Entropy of the six-colouring problem on the bilayer honeycomb lattice

The infinite bilayer honeycomb lattice has sites A, B, C and D in each cell (x,y). The bonds are A–B, A–C, A–C(−1,0), A–C(0,−1), B–D, B–D(−1,0), B–D(0,−1), C–D and their translates, where a bare letter means cell 0. Each site has one of the colours a, b, c, d, e, f, and δᵢⱼ is 1 for equal colours and 0 otherwise. The Boltzmann weight has a factor (1 − δᵢⱼ) for each bond. Z sums these weights on a box of N sites with free boundaries. Bound p = lim (ln Z)/N, the entropy per site.

Bounds are rounded outwards (lower ones down, upper ones up). Gaps and percentages come from the printed numbers.

Give the states a, b, c, d, e, f independent probabilities (0, 1/3, 1/3, 0, 1/3, 0) on A and D; (1/3, 0, 0, 1/3, 0, 1/3) on B and C, which breaks no exclusion. No state has an entropy above p, so p ≥ 1.0986.

Order the sites by y, then x, then letter, and write the weight as a product of one factor W per site, which depends on that site and on a few earlier ones, its shield. Summing over the last site turns its W into a number R(shield), and so on backwards, so each site multiplies Z by between min R and max R. Moving a positive factor from some sites in one W to their translates in another leaves p unchanged, and can make R more even. Each site is numbered 0, and its shield 1, 2, … is the first k of its list, but always includes those before the semicolon, with which it interacts.
A: C(−1,0), C(0,−1); D(−1,0), D(0,−1), C(1,−1), D(1,−1), C(2,−1)
B: A, D(−1,0), D(0,−1); D(1,−1), C(1,−1), D(2,−1), C(−1,0)
C: A; B, C(1,−1), D(1,−1), C(−1,0), C(2,−1), D(−1,0)
D: C, B; D(1,−1), C(1,−1), D(−1,0), D(2,−1), C(−1,0)
Shield states are listed up to permuting the colours. States that break an exclusion within the shield cannot occur, and are left out.

With nothing moved, only the sites that interact with site 0 matter.
A: W = (1 − δ₀₁)(1 − δ₀₂), so R(aa) = 5, R(ab) = 4.
B: W = (1 − δ₀₁)(1 − δ₀₂)(1 − δ₀₃), so R(aaa) = 5, R(aab) = R(aba) = R(abb) = 4, R(abc) = 3.
C: W = (1 − δ₀₁), and R = 5 always.
D: W = (1 − δ₀₁)(1 − δ₀₂), so R(aa) = 5, R(ab) = 4.
Hence 4 × 3 × 5 × 4 ≤ e^(4p) ≤ 5 × 5 × 5 × 5, and 1.370 ≤ p ≤ 1.610.

At k = 2, move factors from 1,2 of D to 0,2 of C.
A: W = (1 − δ₀₁)(1 − δ₀₂), so R(aa) = 5, R(ab) = 4.
B: W = (1 − δ₀₁)(1 − δ₀₂)(1 − δ₀₃), so R(aaa) = 5, R(aab) = R(aba) = R(abb) = 4, R(abc) = 3.
C: With the exclusion already obeyed on 1–2, W = (1 − δ₀₁) · (5/4)^δ₀₂, and R = 5/4 + 4 = 21/4 always.
D: W = (1 − δ₀₁)(1 − δ₀₂) · (4/5)^δ₁₂, and R = 5×4/5 = 4 always.
Hence 4 × 3 × 21/4 × 4 ≤ e^(4p) ≤ 5 × 5 × 21/4 × 4, and 1.382 ≤ p ≤ 1.566.

At k = 3, move factors from 1,2 of A to 0,3 of C; 1,2 of B to 0,3 of A and 1,2 of D to 0,2 of C.
A: With the exclusion already obeyed on 1–3, W = (1 − δ₀₁)(1 − δ₀₂) · (4/5)^(−δ₀₃ + δ₁₂), so R(aab) = 1 + 4×4/5 = 21/5, R(abb) = 4, R(abc) = 5/4 + 3 = 17/4.
B: W = (1 − δ₀₁)(1 − δ₀₂)(1 − δ₀₃) · (4/5)^δ₁₂, so R(aaa) = R(aba) = R(abb) = 5×4/5 = 4, R(aab) = 4×4/5 = 16/5, R(abc) = 3.
C: With the exclusion already obeyed on 1–2, W = (1 − δ₀₁) · (5/4)^(δ₀₂ + δ₀₃), so R(aba) = 5/4 + 4 = 21/4, R(abb) = 25/16 + 4 = 89/16, R(abc) = 2×5/4 + 3 = 11/2.
D: W = (1 − δ₀₁)(1 − δ₀₂) · (4/5)^δ₁₂, and R = 5×4/5 = 4 always.
Hence 4 × 3 × 21/4 × 4 ≤ e^(4p) ≤ 17/4 × 4 × 89/16 × 4, and 1.382 ≤ p ≤ 1.484.

At k = 4, move factors from 1,2 of A to 0,3 of C; 1,4 of A to 0,4 of C; 2,3 of A to 4,0 of D; 1,2 of B to 0,3 of A; 1,3 of B to 0,4 of A; 2,3 of B to 0,3 of D and 1,2 of D to 0,2 of C.
A: With the exclusion already obeyed on 1–3 and 2–4, W = (1 − δ₀₁)(1 − δ₀₂) · (9/11)^δ₁₂ · (20/19)^δ₁₄ · (21/20)^δ₂₃ · (13/11)^(δ₀₃ + δ₀₄), so R(aabb) = 4.415, R(aabc) = 4.388, R(abba) = 4×1.1053 ≈ 4.421, R(abbc) = 4.391, R(abca) = 4.402, R(abcc) = 4.397, R(abcd) = 2×1.182 + 2 = 4.364.
B: W = (1 − δ₀₁)(1 − δ₀₂)(1 − δ₀₃) · (11/13)^(δ₁₂ + δ₁₃ + δ₂₃), so R(aaaa) = R(aaab) = 5×0.6058 = 3.029, R(abca) = R(abcb) = R(abcc) = R(abcd) = 3 = 3.000, and otherwise R = 3.385.
C: With the exclusion already obeyed on 1–2 and 3–4, W = (1 − δ₀₁) · (11/9)^δ₀₃ · (19/20)^δ₀₄ · (5/4)^δ₀₂, so R(abab) = 19/16 + 4 = 83/16, R(abac) = 26/5, R(abba) = 55/36 + 4 = 199/36, R(abbc) = 493/90, R(abca) = 197/36, R(abcb) = 779/144, R(abcd) = 244/45.
D: With the exclusion already obeyed on 3–4, W = (1 − δ₀₁)(1 − δ₀₂) · (20/21)^δ₀₄ · (13/11)^δ₀₃ · (4/5)^δ₁₂, so R(aaab) = 3.962, R(aaba) = 4.145, R(aabc) = 4.107, R(abab) = R(abba) = 4.000, R(abac) = R(abbc) = 0.952 + 3 = 3.952, R(abca) = R(abcb) = 1.182 + 3 = 4.182, R(abcd) = 4.134.
Hence, rounding outwards, 4.363 × 3.000 × 83/16 × 3.952 ≤ e^(4p) ≤ 4.422 × 3.385 × 199/36 × 4.182, and 1.398 ≤ p ≤ 1.462.

Next, arbitrary moved factors are optimized for each side separately, the lower one by a local search. The upper bound is then the Markov entropy decomposition, which replaces the entropy per site by that of a site given its shield. Gaps are relative to Δ ≈ 1.43, the midpoint of the best bounds.
k | shield states | p ≥ | p ≤ | gap/Δ | time
1 | 10 | 1.370 | 1.610 | 17% | 0.2 s
2 | 10 | 1.382 | 1.566 | 13% | 0.2 s
3 | 16 | 1.383 | 1.483 | 7.0% | 0.3 s
4 | 39 | 1.420 | 1.446 | 1.8% | 0.4 s
5 | 111 | 1.429 | 1.442 | 0.91% | 1 s
6 | 439 | 1.4299 | 1.4350 | 0.36% | 7 s
7 | 1,485 | 1.4305 | 1.4343 | 0.27% | 1 s

The Bethe approximation, 1.4271, lies 0.24% of Δ below the best lower bound. At k = 6, the upper bound is 1.610 with nothing moved, no better with one-site factors, 1.4444 with pairs, 1.4360 with triples and 1.4350 with four-site factors, as with all factors.